Two-dimensional H⁻ in a trap, odd under reflection: a moment bootstrap for the energy, and which identities to add

Electrons 1 and 2 move in the xy plane around a fixed nucleus of charge 1. Their distances from it are a and b, and from each other u, and ∇ acts on the coordinates of both. A harmonic trap of frequency 0.025 pulls both towards the nucleus. E is the lowest level with orbital angular momentum 0 whose spatial wave function is odd under y → −y. In atomic units
  H = −∇²/2 + V, with V = −1/a − 1/b + 1/u + a²/3200 + b²/3200.
A large variational calculation gives E ≈ −0.207907 (computed). The task is to prove a lower bound without a basis set.

Use Hylleraas's coordinates s = a + b, t = a − b and u. Let p = ab, and let c = (a² + b² − u²)/(2ab) be the cosine of the angle at the nucleus. So V = 1/u − s/p + s²/6400 + t²/6400, and the configurations are |t| ≤ u ≤ s. The Cartesian coordinates x₁, y₁, x₂, y₂ are measured from the nucleus. The lowest state is unique and has no nodes beyond those that its symmetry forces, so it is χ times a function of s, t and u that is even in t, where χ = x₁y₂ − y₁x₂. As ∇²χ = 0, ∇²(χf) = χΔf, where Δf = ∇²f + 2∇χ·∇f/χ. Then
  |∇s|² = 2, |∇t|² = 2, |∇u|² = 2, ∇s·∇t = 0, ∇s·∇u = s(1 − c)/u, ∇t·∇u = t(1 + c)/u, Δs = 3s/p, Δt = −3t/p, Δu = 6/u.

Let ψ be the lowest state, ⟨X⟩ the mean of X with weight |ψ|², and g = ∇ ln(ψ/χ). For any function f, ⟨f(H − E)⟩ = 0, which after integrating by parts reads
  ⟨f|g|²/2 + f(V − E) − Δf/4⟩ = 0.
For any vector field Y, integrating by parts gives
  ⟨Y·g + div Y/2⟩ = 0,
where div includes the weight |χ|², so that div(h∇v) = ∇h·∇v + hΔv. Here Y and ∇f must stay bounded near the charges, have no jumps, and grow at most like a power, so that no boundary term is left. The bootstrap keeps a few of these identities, forgets that they come from a wave function, and allows any probability distribution of the configuration and of g that satisfies them. The bound is the lowest energy of any allowed distribution. An identity that this distribution already satisfies can't improve it alone. One that it violates may not either, if other distributions tie with it. To prove a bound, add the identities with multipliers, so that f and Y become sums, and κ multiplies the virial theorem, ⟨|g|²/2 − V′/2⟩ = 0, where V′ is the derivative of V with respect to a dilation, which multiplies each term by its degree in length. Completing the square in g gives
  ⟨f(V − E) − κV′/2 − Δf/4 + div Y/2 − |Y|²/(2(f + κ))⟩ ≤ 0, provided that f ≥ 0 and f + κ ≥ 0.
So if the function in these brackets is nowhere negative with E₀ in place of E, then (E − E₀)⟨f⟩ ≥ 0, and E ≥ E₀. “Proved” means that this was verified rigorously for all configurations by Bernstein subdivision. Proved bounds are rounded down, and the gaps and their percentages come from the bounds and E as printed. Limits are for ε → 0⁺, and a vanishing probability can still add to a mean that is large there. The distributions are rounded, so they meet even the kept identities only to within about 3% of their terms.

Each round scans a list of 25 simple identities for single additions, taking each f with its matching Y. It also looks for groups, by adding all the identities up to some degree and, if they gain, dropping the least useful in turn. It sets aside additions that gain too little, are numerically doubtful, or would bring more than 8 new identities or 20 in all. Of the rest it keeps the one with the largest estimate of ln(old gap/new gap)/(n + 1), even if another has a better bound. Here n is the number of identities added, and the gap is to the computed E. Any other additions shown are picked afterwards, and only if their bounds are worse and don't nearly tie. The tests on the distributions also come afterwards, and play no part in the choice.

Start with (1) and (2):
  (1) f = 1: ⟨|g|²⟩/2 + ⟨1/u⟩ − ⟨s/p⟩ + ⟨s²⟩/6400 + ⟨t²⟩/6400 − E = 0.
  (2) Y = ∇s: ⟨∇s·g⟩ + 3⟨s/p⟩/2 = 0.
With f = 1 and Y = 0.667∇s, E ≥ −0.343 is proved, which leaves a gap of 0.14 to the computed E.
The allowed distribution with the lowest energy is about this one (computed), which no wave function has:
  probability 1 at s = 15, t = 0, u = 15 (in line on opposite sides of the nucleus), with g = −0.667∇s
  probability 0.31ε at s = 5 + ε, t = 5, u = 5 (electron 2 at the nucleus, in line on the same side of the nucleus), with g = −0.667∇s

Round 1. Some of the candidate identities, tested on this distribution with E = −0.343:
  (3) Y = ∇u: ⟨∇u·g⟩ + 3⟨1/u⟩ = 0.
    Here the left side is −1.33 + 0.20 ≈ −1.13.
  (4) f = u: ⟨u|g|²⟩/2 − 3⟨1/u⟩/2 + 1 − ⟨su/p⟩ + ⟨s²u⟩/6400 + ⟨t²u⟩/6400 − E⟨u⟩ = 0.
    Here the left side is 6.67 − 0.10 + 1.00 − 7.10 + 0.53 + 0 + 5.15 ≈ 6.15.
  (5) Y = s∇u: ⟨s∇u·g⟩ + ⟨s(7 − c)/u⟩/2 = 0.
    Here the left side is −20.0 + 4.0 ≈ −16.0.
  (6) Y = t∇t: ⟨t∇t·g⟩ + 1 − 3⟨t²/p⟩/2 = 0.
    Here the left side is 0 + 1.00 − 4.65 ≈ −3.65.
  (7) The virial theorem, from ⟨[H, G]⟩ = 0 for the generator G of dilations: ⟨|g|²⟩/2 + ⟨1/u⟩/2 − ⟨s/p⟩/2 − ⟨s²⟩/6400 − ⟨t²⟩/6400 = 0.
    Here the left side is 0.445 + 0.033 − 0.443 − 0.035 + 0 ≈ 0.000.
Adding identities to those kept so far would give (computed):
  (3): E ≥ −0.315
  (7): no gain (meaning under about 1% of what is left to gain)
  (5): no gain
  (3), (4), (5) and (6): E ≥ −0.234
Keep (3), (4), (5) and (6). Leaving one of them out would give, for example (computed):
  (3), (4) and (5) alone: E ≥ −0.315
  (3), (4) and (6) alone: E ≥ −0.245
With f = 1 + 0.03u and Y = 0.667∇s − 0.03t∇t + (0.012s − 0.164)∇u, E ≥ −0.235 is proved, which leaves a gap of 0.027.

Round 2. Some of the candidate identities:
  (8) Y = st∇t: ⟨st∇t·g⟩ + ⟨s⟩ − 3⟨st²/p⟩/2 = 0.
  (9) Y = s∇s: ⟨s∇s·g⟩ + 1 + 3⟨s²/p⟩/2 = 0.
  (10) f = s²: ⟨s²|g|²⟩/2 − 1 + ⟨s²/u⟩ − 3⟨s²/p⟩/2 − ⟨s³/p⟩ + ⟨s⁴⟩/6400 + ⟨s²t²⟩/6400 − E⟨s²⟩ = 0.
  (11) Y = s²∇s: ⟨s²∇s·g⟩ + 2⟨s⟩ + 3⟨s³/p⟩/2 = 0.
  (12) Y = t²∇s: ⟨t²∇s·g⟩ + 3⟨st²/p⟩/2 = 0.
  (13) f = t²: ⟨t²|g|²⟩/2 − 1 + ⟨t²/u⟩ + 3⟨t²/p⟩/2 − ⟨st²/p⟩ + ⟨s²t²⟩/6400 + ⟨t⁴⟩/6400 − E⟨t²⟩ = 0.
  (14) Y = u∇u: ⟨u∇u·g⟩ + 4 = 0.
Adding identities to those kept so far would give (computed):
  (8): no gain
  (9): E ≥ −0.2310
  (10) and (11): E ≥ −0.2284
  (14): E ≥ −0.2339
  (12) and (13): E ≥ −0.2245
Keep (12) and (13). Leaving one of them out would give, for example (computed):
  (12) alone: E ≥ −0.2330
  (13) alone: no gain
With f = 1 + 0.035u + 0.0165t² and Y = (0.67 + 0.011t²)∇s − 0.02t∇t + (0.012s − 0.198)∇u, E ≥ −0.225 is proved, which leaves a gap of 0.017.
The allowed distribution with the lowest energy is about this one (computed), which no wave function has:
  probability 0.626 at s = 7.1, t = 0, u = 6.5 (133° apart as seen from the nucleus), with g = −0.546∇s + 0.092∇u
  probability 0.29 at s = 6.9, t = 4.2, u = 4.2 (in line on the same side of the nucleus), with g = −0.601∇s + 0.058∇t + 0.08∇u
  probability 0.084 at s = 15, t = 10, u = 15 (in line on opposite sides of the nucleus), with g = −0.557∇s + 0.063∇t + 0.0057∇u
  probability 0.0066ε² at s = ε + ε², t = ε, u = ε (both at the nucleus, in line on the same side of the nucleus), with g = −0.67∇s + 0.2∇u
  probability 0.00000073ε at s = 1000 + ε, t = 1000, u = 1000 (electron 2 at the nucleus, in line on the same side of the nucleus), with g = −0.665∇s + 0.0012∇t − 0.00071∇u

Round 3. Some of the candidate identities, tested on this distribution with E = −0.225:
  (15) f = s: ⟨s|g|²⟩/2 + ⟨s/u⟩ − 3⟨s/p⟩/4 − ⟨s²/p⟩ + ⟨s³⟩/6400 + ⟨st²⟩/6400 − E⟨s⟩ = 0.
    Here the left side is 2.10 + 1.24 − 0.50 − 4.95 + 0.09 + 0.03 + 1.73 ≈ −0.26.
  (9) as above.
    Here the left side is −7.90 + 1.00 + 7.43 ≈ 0.53.
  (16) Y = t²∇u: ⟨t²∇u·g⟩ + ⟨t²(4 + c)/u⟩ = 0.
    Here the left side is −7.85 + 7.77 ≈ −0.08.
  (17) Y = u∇s: ⟨u∇s·g⟩ + ⟨s(1 − c)/u⟩/2 + 3⟨su/p⟩/2 = 0.
    Here the left side is −6.61 + 0.66 + 6.03 ≈ 0.08.
Adding identities to those kept so far would give (computed):
  (9) and (15): E ≥ −0.2203
  (16): no gain
  (17): E ≥ −0.2225
Keep (9) and (15). Leaving one of them out would give, for example (computed):
  (15) alone: no gain
  (9) alone: E ≥ −0.2231
With f = 1 + 0.066s + 0.098u + 0.015t² and Y = (0.72 + 0.06s + 0.01t²)∇s − 0.04t∇t + (0.018s − 0.279)∇u, E ≥ −0.2208 is proved, which leaves a gap of 0.013.
The allowed distribution with the lowest energy is left out, because once rounded it would make an addition that gains look useless.

Round 4. Some of the candidate identities:
  (18) f = u²: ⟨u²|g|²⟩/2 − 4 + ⟨u⟩ − ⟨su²/p⟩ + ⟨s²u²⟩/6400 + ⟨t²u²⟩/6400 − E⟨u²⟩ = 0.
  (19) Y = tu∇t: ⟨tu∇t·g⟩ + ⟨t²(1 + c)/u⟩/2 + ⟨u⟩ − 3⟨t²u/p⟩/2 = 0.
  (20) f = su: ⟨su|g|²⟩/2 + ⟨s(c − 4)/u⟩/2 + ⟨s⟩ − 3⟨su/p⟩/4 − ⟨s²u/p⟩ + ⟨s³u⟩/6400 + ⟨st²u⟩/6400 − E⟨su⟩ = 0.
  (21) Y = u²∇u: ⟨u²∇u·g⟩ + 5⟨u⟩ = 0.
Adding identities to those kept so far would give (computed):
  (7), (8), (10), (11), (18), (19) and (20): E ≥ −0.2139
  (21): no gain
  (10) and (11): no gain
  (17): E ≥ −0.2197
  (7): E ≥ −0.2198
Keep (7), (8), (10), (11), (18), (19) and (20). Leaving one of them out would give, for example (computed):
  (7), (8), (10), (18), (19) and (20) alone: E ≥ −0.2162
  (8), (10), (11), (18), (19) and (20) alone: E ≥ −0.2154
With f = 1 + 0.084s + 0.132u + 0.013s² + 0.018su + 0.029t² − 0.016u², Y = (0.998 + 0.09s + 0.01s² + 0.017t²)∇s + (−0.035t − 0.015st + 0.012tu)∇t + (0.002s − 0.3797)∇u and κ = 0.7, E ≥ −0.2141 is proved, which leaves a gap of 0.0062.

Round 5. Some of the candidate identities:
  (22) Y = su∇u: ⟨su∇u·g⟩ + ⟨s(9 − c)⟩/2 = 0.
  (23) Y = su∇s: ⟨su∇s·g⟩ + ⟨s²(1 − c)/u⟩/2 + ⟨u⟩ + 3⟨s²u/p⟩/2 = 0.
Adding identities to those kept so far would give (computed):
  (22): E ≥ −0.2132
  (14): E ≥ −0.2136
  (23): no gain
  (14) and (22): E ≥ −0.2125
Keep (14) and (22). With f = 1 − 0.077s + 0.107u + 0.0097s² + 0.013su + 0.0081t² − 0.0155u², Y = (0.7464 − 0.014s + 0.007s² + 0.005t²)∇s + (−0.0367t − 0.008st + 0.0094tu)∇t + (−0.289 + 0.0175s + 0.016u − 0.0024su)∇u and κ = 0.3, E ≥ −0.2127 is proved, which leaves a gap of 0.0048.
One more round was tried, but did not end in a better proved bound.

With 19 identities, the gap is 3.5% of the first one.